The best order of 6 unequal ions on a ring

6 classical particles move on a circle of radius 1: 3 of kind A (charge q = 1), 2 of kind B (charge q = 2) and 1 of kind C (charge q = 6). A pair at chord distance r adds qq′/r. Find the order in the ground state, and enclose its energy E₀.

Bounds, including the cost of other orders, are rounded outwards (lower ones down, upper ones up), and the closest rival's energy down and its slack up. Percentages come from the printed bounds.

Clusters first. Each pair is best off diametrically opposite, which gives AA 3 × 0.5, AB 6 × 1, AC 3 × 3, BB 1 × 2, BC 2 × 6. So E₀ ≥ 30.5. The sum of a triple's three such pair energies has the minimum (certified as below) AAA 1.732 (×1), AAB 2.859 (×6), AAC 7.158 (×3), ABB 4.569 (×3), ABC 11.073 (×6), BBC 15.816 (×1). Each pair lies in 4 triples, and dividing the total by 4 gives E₀ ≥ 34.08. The 15 clusters of 4, divided by 6, give 36.94. The 6 clusters of 5, divided by 4, give 39.38.

In a fixed cyclic order a pair's angle θ stays between 0 and 2π, and with r = 2 sin(θ/2) its energy has a second derivative of at least (1/8)qq′. Under shifts δ with Σqδ = 0, the pairs' Taylor terms ½ × (1/8)qq′(δ − δ′)² add up to (13/16)Σqδ², as Σq = 13. So trial angles with net torques G (per radian) bound their whole order by E ≥ E_trial − Σ (4/13)G²/q. Take ABABAC at 0, 51, 100, 149, 200, 280 degrees. For each later particle, a row gives the distance, the pair energy and the torque on that particle, each calculated from the angles.
A₁ | 0.861, 2.3228205, 2.4349 | 1.532, 0.6527036, 0.2738 | 1.927, 1.0377422, 0.1439 | 1.97, 0.5077133, −0.0448 | 1.286, 4.6671715, −2.7811
B₂ | 0.829, 2.411421, 2.6457 | 1.509, 2.650026, 1.1518 | 1.927, 1.0377422, 0.1439 | 1.82, 6.5936872, −1.5025
A₃ | 0.829, 2.411421, 2.6457 | 1.532, 0.6527036, 0.2738 | 2, 3, 0
B₄ | 0.861, 2.3228205, 2.4349 | 1.82, 6.5936872, 1.5025
A₅ | 1.286, 4.6671715, 2.7811
particle | G | slack
A₁ | −0.0267 | 0.00022
B₂ | −0.004 | 2.5×10⁻⁶
A₃ | 0 | 0
B₄ | 0.004 | 2.5×10⁻⁶
A₅ | 0.0267 | 0.00022
C₆ | 0 | 0
The rows' pair energies sum to 9.1881511 + 12.6928764 + 6.0641246 + 8.9165077 + 4.6671715. The minimum for ABABAC is therefore in [41.52838, 41.52884].

trial for ABABAC | lower | upper | gap/E₀
equal spacing | 34.9 | 42.9 | 19%
equilibrium rounded to 5° | 41.495 | 41.535 | 0.096%
equilibrium rounded to 1° | 41.52838 | 41.52884 | 0.0011%
equilibrium rounded to 0.1° | 41.528674 | 41.528760 | 0.00021%
Measured from the final upper bound, the cluster bounds leave 27%, 18%, 11% and 5.2%.

The closest rival, AABBAC, taken at 0, 39.5, 88.6, 149.9, 201.3, 281.3, has the torques −0.0004, 0.009, −0.006, −0.009, 0.007, −6×10⁻⁵, so it can't go below its energy less its slack, 41.53230 − 0.00006 = 41.53224. Certifying all 6 orders (up to rotation and reflection) at their equilibria, in interval arithmetic, took under 0.01 s.
rank | order | spacings, each to the nearest degree | E, at least
1 | ABABAC | 51, 49, 49, 51, 80, 80 | 41.528747
2 | AABBAC | 40, 49, 61, 51, 80, 79 | 41.53229
3 | AABABC | 39, 49, 49, 50, 94, 79 | 41.6116
4 | AABACB | 38, 48, 51, 80, 94, 49 | 41.636
5 | AAABBC | 39, 38, 48, 62, 95, 78 | 41.653
6 | AAABCB | 37, 37, 49, 94, 94, 49 | 41.753
The first equilibrium's energy is at most 41.528748. So 41.528747 ≤ E₀ ≤ 41.528748, and the ground state is ABABAC. Any inequivalent order costs at least 0.0035 more, about 0.0084% of E₀.